Ground state of 6 logarithmic charges on the interval (−1, 2) beside 3 fixed charges

6 classical unit charges move on the interval (−1, 2), with the pair energy −ln|x − x′|. Each also has the energy U(x) = −ln|x + 1| − 5 ln|x| − 5 ln|x − 2|, from a charge 1 fixed at −1, a charge 5 fixed at 0 and a charge 5 fixed at 2. Find the lowest energy E₀, and how many charges lie on each side of 0.

Bounds, including the cost of any other n, are rounded outwards (lower ones down, upper ones up). Gaps come from the printed bounds.

With the order fixed, and the number n of charges left of 0, every term is convex, so the energy lies above its tangent plane and a stationary point is that sector's minimum. Following Stieltjes, let y = Π(x − x_i). The force on x_i from the other mobile charges is y″/(2y′), and must equal U′ = −1/(x + 1) − 5/x − 5/(x − 2). So (x³ − x² − 2x)y″ + (22x² − 4x − 20)y′ vanishes at all 6 zeros of y, and is a multiple of y. The leading power fixes the factor as 162x + λ, with λ still free.

Moving 162xy to the left leaves a tridiagonal eigenvalue problem for λ:
1 ↦ −162x
x ↦ −140x² − 4x − 20
x² ↦ −116x³ − 10x² − 44x
x³ ↦ −90x⁴ − 18x³ − 72x²
x⁴ ↦ −62x⁵ − 28x⁴ − 104x³
x⁵ ↦ −32x⁶ − 40x⁵ − 140x⁴
x⁶ ↦ −54x⁶ − 180x⁵
The leading minors of λ minus this matrix, by the three-term recursion, are
λ
λ² + 4λ − 3240
λ³ + 14λ² − 9360λ − 32400
λ⁴ + 32λ³ − 17460λ² − 234288λ + 26477280
λ⁵ + 60λ⁴ − 25924λ³ − 854208λ² + 107526816λ + 1044627840
λ⁶ + 100λ⁵ − 32204λ⁴ − 2168928λ³ + 224911296λ² + 7379320320λ − 188037676800
λ⁷ + 154λ⁶ − 32564λ⁵ − 4253544λ⁴ + 257111424λ³ + 24444768384λ² − 408908839680λ − 16171090905600

The last has 7 real roots. Each gives a y with a different n, as isolating its zeros in interval arithmetic shows, so every sector is covered. Σx and E use the unrounded zeros.
λ | Σx | zeros | n | E, at least
−190.286 | −4.259 | −0.972, −0.908, −0.809, −0.682, −0.53, −0.358 | 6 | 13.4416
−131.347 | −2.417 | −0.967, −0.891, −0.775, −0.622, −0.435, 1.273 | 5 | 3.0042
−75.209 | −0.663 | −0.96, −0.868, −0.726, −0.531, 1.017, 1.405 | 4 | −3.1612
−20.864 | 1.035 | −0.951, −0.834, −0.644, 0.814, 1.165, 1.485 | 3 | −5.294629
32.908 | 2.716 | −0.934, −0.771, 0.65, 0.966, 1.262, 1.542 | 2 | −3.4496
87.34 | 4.417 | −0.899, 0.521, 0.8, 1.073, 1.336, 1.586 | 1 | 2.4949
143.459 | 6.171 | 0.422, 0.664, 0.91, 1.156, 1.395, 1.623 | 0 | 12.8778
Each sector attains its E, so −5.294629 ≤ E₀ ≤ −5.294628, with n = 3. Any other n costs at least 1.8 more. For n = 3, y ≈ x⁶ − 1.035x⁵ − 2.584x⁴ + 1.816x³ + 2.361x² − 0.7505x − 0.7194.

Cluster bounds, for comparison. Averaging over all subsets of m charges, E is 30/(m(m − 1)) times the mean energy of a subset in the weaker field tU, with t = (m − 1)/5. The same equation gives a subset's minimum. The last column is the gap per pair, relative to the unit coupling.
m | t | best positions | minimum | factor | lower bound | gap
2 | 1/5 | −0.896, 1.258 | −1.36218 | 15 | −20.433 | 101%
3 | 2/5 | −0.898, 0.811, 1.44 | −2.01259 | 5 | −10.063 | 32%
4 | 3/5 | −0.937, −0.708, 0.917, 1.425 | −3.46444 | 5/2 | −8.662 | 22%
5 | 4/5 | −0.936, −0.747, 0.747, 1.14, 1.498 | −3.996005 | 3/2 | −5.995 | 4.7%